An expectation value from energy bounds for a quartic potential on the line

(a) A particle on the line has H = −d²/dx² + V with V = 4x⁴ − |x|³ + |x| (ħ²/2m = 1). E₀ is its lowest energy. Enclose ⟨x²⟩₀, the average in the eigenstate of energy E₀.
(b) As in (a), with V = 4x⁴ − |x|³ + 2|x|.
(c) As in (a), with V = 4x⁴ − |x|³ + 9|x|.

Bounds are rounded outwards (lower ones down, upper ones up). Gaps and percentages come from the rounded numbers as printed.

(a) The ground state has no node, so work among even states. By symmetry all formulas are written for x > 0.

If H + λO ≥ e, then E₀ + λ⟨O⟩₀ ≥ e. With an upper bound on E₀, each sign of λ bounds ⟨O⟩₀ from one side. Here O = x². The state ψ = e^(−a²x²/2) has ⟨xⁿ⁺²⟩/⟨xⁿ⟩ = (n + 1)/(2a²) and ⟨x⟩ = 1/(√π·a), and kinetic energy a²/2. So ⟨H⟩ = a²/2 + 3/a⁴ − 1/(√π·a³) + 1/(√π·a), which has a minimum near a = 1.50, and a = 3/2 gives E₀ ≤ 9/8 + 16/27 − 8/(27√π) + 2/(3√π) < 1.927. That decimal is used below.

For real W(x), integrating ‖ψ′ + Wψ‖² by parts gives H = A†A + U, with A = d/dx + W and U = V + W′ − W² (W(0) = 0 leaves no boundary term). As A†A ≥ 0, H ≥ inf U, and a number lies under U if the difference can be written with no negative term.

With λ = 5, V becomes 4x⁴ − x³ + 5x² + x. For W = 69x/25,
  W′ = 69/25 and W² = 4761x²/625
  U = 4x⁴ − x³ − 1636x²/625 + x + 69/25
  U − 27/10 = 4x⁴ − x³ − 1636x²/625 + x + 3/50 = x(x − 7/12)²(4x + 11/3) + (2243/7500)(x − 5/12)² + 83x/54000 + 349/43200 ≥ 0
so H + 5O ≥ 27/10 = 2.7. Hence ⟨O⟩₀ ≥ (27/10 − 1.927)/5 = 773/5000 > 0.154.

With λ = −5, V becomes 4x⁴ − x³ − 5x² + x. For W = x²,
  W′ = 2x and W² = x⁴
  U = 3x⁴ − x³ − 5x² + 3x
  U + 1/8 = 3x⁴ − x³ − 5x² + 3x + 1/8 = x(x − 7/8)²(3x + 17/4) + (9/64)(x − 65/72)² + 383/36864 ≥ 0
so H − 5O ≥ −1/8 = −0.125. Hence ⟨O⟩₀ ≤ (−1/8 − 1.927)/(−5) = 513/1250 < 0.411.

So 0.154 ≤ ⟨x²⟩₀ ≤ 0.411, a gap of 85% of the observable's standard deviation (0.304). Numerically (uncertified) ⟨x²⟩₀ ≈ 0.2306. On the same scale the lower bound misses it by 25%, and the upper by 59%.

(b) The state ψ = e^(−a²x²/2) has ⟨xⁿ⁺²⟩/⟨xⁿ⟩ = (n + 1)/(2a²) and ⟨x⟩ = 1/(√π·a), and kinetic energy a²/2. So ⟨H⟩ = a²/2 + 3/a⁴ − 1/(√π·a³) + 2/(√π·a), which has a minimum near a = 1.54, and a = 3/2 gives E₀ ≤ 9/8 + 16/27 − 8/(27√π) + 4/(3√π) < 2.303. That decimal is used below.

With λ = 6, V becomes 4x⁴ − x³ + 6x² + 2x. For W = 19x/6,
  W′ = 19/6 and W² = 361x²/36
  U = 4x⁴ − x³ − 145x²/36 + 2x + 19/6
  U − 19/6 = 4x⁴ − x³ − 145x²/36 + 2x = x(x − 2/3)²(4x + 1247/288) + (1/288)x(x − 14/3)² ≥ 0
so H + 6O ≥ 19/6 > 3.166. Hence ⟨O⟩₀ ≥ (19/6 − 2.303)/6 = 2591/18000 > 0.143.

With λ = −3, V becomes 4x⁴ − x³ − 3x² + 2x. For W = x,
  W′ = 1 and W² = x²
  U = 4x⁴ − x³ − 4x² + 2x + 1
  U − 1 = 4x⁴ − x³ − 4x² + 2x = x(x − 2/3)²(4x + 13/3) + 2x/27 ≥ 0
so H − 3O ≥ 1. Hence ⟨O⟩₀ ≤ (1 − 2.303)/(−3) = 1303/3000 < 0.435.

So 0.143 ≤ ⟨x²⟩₀ ≤ 0.435, a gap of 101% of the observable's standard deviation (0.288). Numerically (uncertified) ⟨x²⟩₀ ≈ 0.2149. On the same scale the lower bound misses it by 25%, and the upper by 76%.

(c) The state ψ = e^(−a²x²/2) has ⟨xⁿ⁺²⟩/⟨xⁿ⟩ = (n + 1)/(2a²) and ⟨x⟩ = 1/(√π·a), and kinetic energy a²/2. So ⟨H⟩ = a²/2 + 3/a⁴ − 1/(√π·a³) + 9/(√π·a), which has a minimum near a = 1.86, and a = 11/6 gives E₀ ≤ 121/72 + 3888/14641 − 216/(1331√π) + 54/(11√π) < 4.625. That decimal is used below.

With λ = 18, V becomes 4x⁴ − x³ + 18x² + 9x. For W = 19x/3 − 11x²/6,
  W′ = 19/3 − 11x/3 and W² = 121x⁴/36 − 209x³/9 + 361x²/9
  U = 23x⁴/36 + 200x³/9 − 199x²/9 + 16x/3 + 19/3
  U − 25/4 = (x − 1/2)²(23x²/36 + 68x/3 + 1/3) + 7x³/36 + x²/16 ≥ 0
so H + 18O ≥ 25/4 = 6.25. Hence ⟨O⟩₀ ≥ (25/4 − 4.625)/18 = 13/144 > 0.090.

With λ = −8, V becomes 4x⁴ − x³ − 8x² + 9x. For W = 7x/3 − x²,
  W′ = 7/3 − 2x and W² = x⁴ − 14x³/3 + 49x²/9
  U = 3x⁴ + 11x³/3 − 121x²/9 + 7x + 7/3
  U − 7/3 = 3x⁴ + 11x³/3 − 121x²/9 + 7x = 3x²(x − 1)² + (29/3)x(x − 74/87)² + 5x/783 ≥ 0
so H − 8O ≥ 7/3 > 2.333. Hence ⟨O⟩₀ ≤ (7/3 − 4.625)/(−8) = 55/192 < 0.287.

So 0.090 ≤ ⟨x²⟩₀ ≤ 0.287, a gap of 95% of the observable's standard deviation (0.208). Numerically (uncertified) ⟨x²⟩₀ ≈ 0.1444. On the same scale the lower bound misses it by 26%, and the upper by 69%.